Casimir bounds for Fe₈Cr₃ as an 11-site fragment of the face-centred cubic lattice

Sites 1, 2, 3, 5, 7, 8, 9, 10 are Fe³⁺ (s = 5/2); sites 4, 6, 11 are Cr³⁺ (s = 3/2). H = Σ J Sᵢ·Sⱼ over 18 bonds (model values, cm⁻¹):
J = 30 on 1–5, 2–4, 3–6, 4–9, 5–9, 5–10, 6–10
J = 20 on 1–2, 1–3, 2–5, 3–5, 7–9, 8–10
J = 12 on 4–7, 5–11, 6–8, 9–11, 10–11
Bound E₀, the lowest of its 1.1×10⁸ energies, by splitting H into solvable pieces.

Bounds are rounded outwards (lower ones down, upper ones up). Gaps, the slack and its shares come from the printed numbers.

If H is a sum of pieces, E₀ is at least the sum of their lowest eigenvalues. S(A) sums the spins on the sites A, so S(A)² = Σ s(s+1) + 2Σ Sᵢ·Sⱼ. Two such spins of sizes a and b, coupled to c (written a ⊗ b → c), have S(A)·S(B) = [c(c+1) − a(a+1) − b(b+1)]/2. Images are under (2 3)(4 6)(7 8)(9 10).

Minimizing each bond, E₀ ≥ −6×20×(5/2)×(5/2 + 1) − 3×30×(5/2)×(5/2 + 1) − 4×30×(3/2)×(5/2 + 1) − 5×12×(3/2)×(5/2 + 1) = −2782.5. That would need S₅·S(1,2,3,9,10,11) = −5×8.75 − 5.25 = −49, below its minimum −37.5.

A star is a site with some of its neighbours. A linear program shares the couplings among stars:
  12 S₅·S(1,2,3,9,10,11) ≥ −12×(5/2)×(14 + 1) = −450
  3 S₅·S(1,2,3,9,10) ≥ −3×(5/2)×(25/2 + 1) = −101.25
  5 S₉·S(4,5,7,11) ≥ −5×(5/2)×(8 + 1) = −112.5; likewise S₁₀·S(5,6,8,11)
  15 S₁·S(2,3,5) ≥ −15×(5/2)×(15/2 + 1) = −318.75
  5 S₂·S(1,4,5) ≥ −5×(5/2)×(13/2 + 1) = −93.75; likewise S₃·S(1,5,6)
  12 S₄·S(2,7,9) ≥ −12×(3/2)×(15/2 + 1) = −153; likewise S₆·S(3,8,10)
  8 S₉·S(4,5,7) ≥ −8×(5/2)×(13/2 + 1) = −150; likewise S₁₀·S(5,6,8)
  5 S₉·S(4,7,11) ≥ −5×(5/2)×(11/2 + 1) = −81.25; likewise S₁₀·S(6,8,11)
  2 S₉·S(5,7,11) ≥ −2×(5/2)×(13/2 + 1) = −37.5; likewise S₁₀·S(5,8,11)
  13 S₂·S₄ ≥ −13×(3/2)×(5/2 + 1) = −68.25; likewise S₃·S₆
Pairs in several pieces get their full J: 15 + 5 = 20 on 1–2; 15 + 12 + 3 = 30 on 1–5; 13 + 12 + 5 = 30 on 2–4; 12 + 5 + 3 = 20 on 2–5; 12 + 8 + 2×5 = 30 on 4–9; 12 + 8 + 5 + 3 + 2 = 30 on 5–9; 8 + 2×5 + 2 = 20 on 7–9; 2×5 + 2 = 12 on 9–11 (and pairs equivalent by symmetry). So E₀ ≥ −450 − 101.25 − 2×112.5 − 318.75 − 2×93.75 − 2×153 − 2×150 − 2×81.25 − 2×37.5 − 2×68.25 = −2262.5. No weights do better: ⟨Sᵢ·Sⱼ⟩ = −6.75 on 1–2, 1–3, 2–5, 3–5; −7.75 on 1–5; −5.25 on 2–4, 3–6; −3.75 on 4–7, 4–9, 5–11, 6–8, 6–10, 9–11, 10–11; −6.25 on 5–9, 5–10; −8.75 on 7–9, 8–10 obeys all such inequalities at this energy. But it makes S(1,2,5)² = 26.25 + 2×(−2×6.75 − 7.75) = −16.25, below its minimum 0.75.

Adding triangles:
  5 S₂·S(1,4,5) ≥ −5×(5/2)×(13/2 + 1) = −93.75; likewise S₃·S(1,5,6)
  6 S₉·S(5,7,11) ≥ −6×(5/2)×(13/2 + 1) = −112.5; likewise S₁₀·S(5,8,11)
  7.5 S(1,2,5)² ≥ 7.5×(1/2)×(3/2) = 5.625; likewise S(1,3,5)²
  18 S₄·S(2,9) ≥ −18×(3/2)×(5 + 1) = −162; likewise S₆·S(3,10)
  6 S(4,7,9)² ≥ 6×(1/2)×(3/2) = 4.5; likewise S(6,8,10)²
  16 S₅·S(9,10) ≥ −16×(5/2)×(5 + 1) = −240
  3 S(5,9,11)² ≥ 3×(1/2)×(3/2) = 2.25; likewise S(5,10,11)²
  2 S₉·S(5,7) ≥ −2×(5/2)×(5 + 1) = −30; likewise S₁₀·S(5,8)
  7 S₂·S₄ ≥ −7×(3/2)×(5/2 + 1) = −36.75; likewise S₃·S₆
Pairs in several pieces get their full J: 15 + 5 = 20 on 1–2, 2–5; 2×15 = 30 on 1–5; 18 + 7 + 5 = 30 on 2–4; 18 + 12 = 30 on 4–9; 16 + 2×6 + 2 = 30 on 5–9; 2×6 = 12 on 5–11, 9–11; 12 + 6 + 2 = 20 on 7–9 (and pairs equivalent by symmetry). Subtract the squares' s(s+1) terms, 81×8.75 + 18×3.75 = 776.25. So E₀ ≥ −2×93.75 − 2×112.5 + 2×5.625 − 2×162 + 2×4.5 − 240 + 2×2.25 − 2×30 − 2×36.75 − 776.25 = −1861.5. Bicliques such as S(1,5)·S(2,3) gain nothing.

Any state's mean energy bounds E₀ from above. A collinear state with 2, 3, 9, 10 down frustrates 1–5, 4–7, 5–11, 6–8 and gives −2×187.5 − 6×125 − 4×112.5 − 2×45 + 3×45 + 187.5 = −1342.5. In a coupled state Sᵢ acts as gᵢS(A) (projection theorem), with g = 1 at first. Joining A to B adds the energy K times the product S(A)·S(B), where K = Σ J gᵢgⱼ over the bonds between them:
  Align S(2,3) to 5: g = 1/2.
  Align S(4,5,7,11) to 8: g = 3/16 for s = 3/2 and 5/16 for s = 5/2, inner bonds 2×12×3.75 = 90.
  S(4,5,7,11) with S₉, 8 ⊗ 5/2 → 11/2: product (35.75 − 72 − 8.75)/2 = −22.5, K = 30×(3/16) + 30×(5/16) + 20×(5/16) + 12×(3/16) = 23.5, energy −528.75; g scales by (72 − 22.5)/35.75 = 18/13 and −5/13.
  S₁ with S(2,3), 5/2 ⊗ 5 → 7/2: product (15.75 − 8.75 − 30)/2 = −11.5, K = 2×20×(1/2) = 20, energy −230; g scales by (8.75 − 11.5)/15.75 = −11/63 and 74/63.
  S(4,5,7,9,11) with S₆, 11/2 ⊗ 3/2 → 7: product (56 − 35.75 − 3.75)/2 = 8.25, K = 0, energy 0; g scales by (35.75 + 8.25)/56 = 11/14 and 3/14.
  S(1,2,3) with S(4,5,6,7,9,11), 7/2 ⊗ 7 → 7/2: product (15.75 − 15.75 − 56)/2 = −28, K = 30×(−11/63)×(495/1456) + 30×(297/1456)×(37/63) + 2×20×(495/1456)×(37/63) + 30×(3/14)×(37/63) = 17295/1274, energy −34590/91; g scales by (15.75 − 28)/15.75 = −7/9 and 16/9.
  S(1…7,9,11) with S₈, 7/2 ⊗ 5/2 → 6: product (42 − 15.75 − 8.75)/2 = 8.75, K = 12×(8/21) = 32/7, energy 40; g scales by (15.75 + 8.75)/42 = 7/12 and 5/12.
  S(1…9,11) with S₁₀, 6 ⊗ 5/2 → 7/2: product (15.75 − 42 − 8.75)/2 = −17.5, K = 30×(55/156) + 30×(2/9) + 20×(5/12) + 12×(11/52) = 731/26, energy −25585/52.
So E₀ ≤ 90 − 528.75 − 230 − 34590/91 + 40 − 25585/52 < −1500.8, with S = 7/2.

method | certified E₀ | relative gap to −1575.5
18 bonds | ≥ −2782.5 | 77%
+ 105 stars | ≥ −2262.5 | 44%
+ 6 triangles | ≥ −1861.5 | 18%
+ 4 bicliques | ≥ −1861.5 | 18%
+ mixtures of S(A)², S(B)², S(A)·S(B) on pairs, ≤ 6 connected sites, stars or bicliques (0.4 s) | ≥ −1693.6 | 7.5%
SDP, ⟨O†O⟩ ≥ 0 for O linear in the spins (31 moments, <0.1 s) | ≥ −1969.2 | 25%
SDP, O quadratic (827 moments, 0.7 s) | ≥ −1586.7 | 0.71%
collinear | ≤ −1342.5 | 15%
coupled | ≤ −1500.8 | 4.7%
matrix-product state (80 multiplets kept, S = 5/2, 5 s) | ≤ −1575.5 | 0

Uncertified ⟨Sᵢ·Sⱼ⟩, averaged over images, in the matrix-product state (coupled state in brackets): −4.36 (−5.75) on 1–2, −1.21 (1.66) on 1–5, −4.62 (−3.44) on 2–4, −4.85 (−5.59) on 2–5, 2.65 (3.54) on 4–7, −3.73 (−4.05) on 4–9, −6.70 (−6.60) on 5–9, 3.38 (3.75) on 5–11, −6.98 (−7.16) on 7–9, −3.86 (−3.96) on 9–11. The last split's slack, −1575.5 + 1861.5 = 286, divides among its pieces by how far their means in that state (from unrounded correlations) exceed their minima:
piece | mean | minimum | share with images
7.5 S(1,2,5)² | 40.7 | 5.625 | 25%
6 S(4,7,9)² | 31 | 4.5 | 19%
5 S₂·S(1,4,5) | −69 | −93.75 | 17%
3 S(5,9,11)² | 20.6 | 2.25 | 13%
16 S₅·S(9,10) | −214 | −240 | 9%
18 S₄·S(2,9) | −150.4 | −162 | 8%
6 S₉·S(5,7,11) | −105.2 | −112.5 | 5%
7 S₂·S₄ | −32.4 | −36.75 | 3%
2 S₉·S(5,7) | −27.4 | −30 | 2%
Rounding makes the shares total 101%.